Bounds on the magnetization curve of the spin-1/2 Heisenberg antiferromagnet on the diamond-decorated triangular lattice, J = (1/2, 1)

Spins 1/2 sit on the infinite triangular lattice with every bond replaced by a bonded pair of sites, each joined to both its ends. Its 2D cell has seven sites (A, B1 to B6), and B1(1,−1) is B1 shifted by (1,−1) cells. Each cell's 15 bonds form two symmetry classes:
class 1, J₁ = 1/2: A–B1, A–B1(1,−1), A–B2, A–B2(1,−1), A–B3, A–B3(−1,0), A–B4, A–B4(−1,0), A–B5, A–B5(0,1), A–B6, A–B6(0,1) (making a connected net)
class 2, J₂ = 1: B1–B2, B3–B4, B5–B6 (making dimers)
H = Σ J Sᵢ·Sⱼ − h Σ Sᶻᵢ counts each bond once, with ħ = 1. Bound the ground-state energy per site e at every h ≥ 0, and the field h* at which all spins become polarized.

Decimal bounds and ranges are rounded outwards (lower ends down, upper ends up). Nonzero gaps and the trial energy's size come from the rounded bounds.

Let c₁, c₂ be the mean of ⟨S·S⟩ over each class, and m that of ⟨Sᶻ⟩, which by site letter is m = (1/7)m(A) + (6/7)m(B). Then e = (6/7)c₁ + (3/7)c₂ − hm. A piece with total spin T has Tᶻ ≤ T, so any rising line under its levels, plotted against T, is an operator inequality in Tᶻ. Averaged over the piece's symmetry copies, it holds for these means in any state. S₁, S₂, … are a piece's spins as listed, and a sum of spins shares its letter with its quantum number.

The bond A–B1 has levels −3/4, 1/4 at T = 0, 1, so c₁ ≥ max[−3/4, m(A) + m(B) − 3/4].
The bond B1–B2 likewise gives c₂ ≥ max[−3/4, 2m(B) − 3/4].
(a) On the triangle {A, B1, B2}, T = S₁+S₂+S₃ gives S₁·S₂ + S₁·S₃ + S₂·S₃ = (1/2)T(T+1) − 9/8. Its lowest level for each T is −3/4, 3/4 at T = 1/2, 3/2, and Tᶻ averages to m(A) + 2m(B). So
  2c₁ + c₂ ≥ max[−3/4, (3/2)m(A) + 3m(B) − 3/2].
(b) On the bow tie {A, B1, B2, B3, B4}, K = S₂+S₃, L = S₄+S₅, M = K+L and T = S₁+M give 2S₁·M + S₄·S₅ + S₂·S₃ = T(T+1) − M(M+1) + (1/2)L(L+1) + (1/2)K(K+1) − 9/4. Its lowest level for each T is −5/2, −5/2, 5/2 at T = 1/2, 3/2, 5/2, and Tᶻ averages to m(A) + 4m(B). So
  8c₁ + 2c₂ ≥ max[−5/2, 5m(A) + 20m(B) − 10].

Minimizing e under these, with c₁ ≤ 1/4, c₂ ≤ 1/4, |m(A)| ≤ 1/2 and |m(B)| ≤ 1/2, gives a broken line:
h | optimal c₁, c₂ | optimal m(A), m(B) | e ≥
0 to 9/14 | −1/4, −1/4 | 0, 1/4 | −9/28 − (3/14)h
9/14 to 3/2 | −11/32, 1/8 | −1/4, 7/16 | −27/112 − (19/56)h
3/2 to 15/4 | −3/8, 1/4 | −1/2, 1/2 | −3/14 − (5/14)h
above 15/4 | 1/4, 1/4 | 1/2, 1/2 | 9/28 − (1/2)h
As e is concave in h, and its slope is at least −1/2, only the corners need proof, each by a positive combination of the inequalities:
  h = 0: e = (3/7)(2c₁ + c₂) ≥ −9/28
  h = 9/14: e = (9/49)(c₂ − 2m(B)) + (3/98)(4c₁ + 2c₂ − 3m(A) − 6m(B)) + (9/49)(4c₁ + c₂) ≥ −27/196 − 9/98 − 45/196 = −45/98
  h = 3/2: e = (3/14)(c₂ − 2m(B)) + (9/70)(4c₁ + c₂) + (3/70)(8c₁ + 2c₂ − 5m(A) − 20m(B)) ≥ −9/56 − 9/56 − 3/7 = −3/4
  h = 15/4: e = (9/14)(−m(B)) + (3/14)(c₂ − 2m(B)) + (3/28)(8c₁ + 2c₂ − 5m(A) − 20m(B)) ≥ −9/28 − 9/56 − 15/14 = −87/56

Trial states give upper bounds. In the cone state the spins have azimuth 0° at A, 120° at B1, 240° at B2, 120° at B3, 240° at B4, 120° at B5, 240° at B6 in every cell, and one polar angle θ. So e ≤ −(9/56) sin²θ + (9/28) cos²θ − (1/2)h cos θ, which is least at cos θ = (14/27)h, up to 1.
State 1 has each class-2 bond at its lowest level with T = Tᶻ = 0, and the other spins up: c₁ = 0, c₂ = −3/4 and m = 1/14, so e ≤ −9/28 − (1/14)h.
State 2 has A down and the rest up: c₁ = −1/4, c₂ = 1/4 and m = 5/14, so e ≤ −3/28 − (5/14)h.
State 3 has all spins up: c₁ = 1/4, c₂ = 1/4 and m = 1/2, so e ≤ 9/28 − (1/2)h.

The pieces are added one at a time below. Gaps are relative to 0.321, the size of the trial energy at h = 0. The last column is what the inequalities allow once e is at most the trial energy, before that is rounded.
h | e ≥ from bonds | with (a) | with (b) | e ≤ | gap | m over its saturated value
0 | −0.965 | −0.322 | −0.322 | −0.321 (state 1) | 0% (both are −9/28) | ≤ 0.43
1 | −0.965 | −0.679 | −0.581 | −0.464 (state 2) | 36% | 0.28 to 0.80
2 | −1.250 | −1.036 | −0.929 | −0.821 (state 2) | 34% | 0.53 to 0.84
3 | −1.608 | −1.393 | −1.286 | −1.178 (state 3) | 34% | 0.61 to 1.00

Above h = 15/4 the lower bound equals the polarized state's energy, so h* ≤ 15/4. The cone is lower than that state up to h = 27/14. Small tilts εu, with u = 6, −1, −1, −1, −1, −1, −1 on A, B1, B2, B3, B4, B5, B6, do better. As Σ(uᵢ − uⱼ)² is 588 and 0 by class, they change a cell's energy by ε²/2 times hΣSᵢuᵢ² − ΣJSᵢSⱼ(uᵢ − uⱼ)² = 21h − 147/2, which is negative for h < 7/2. So 3.500 ≤ h* ≤ 3.750.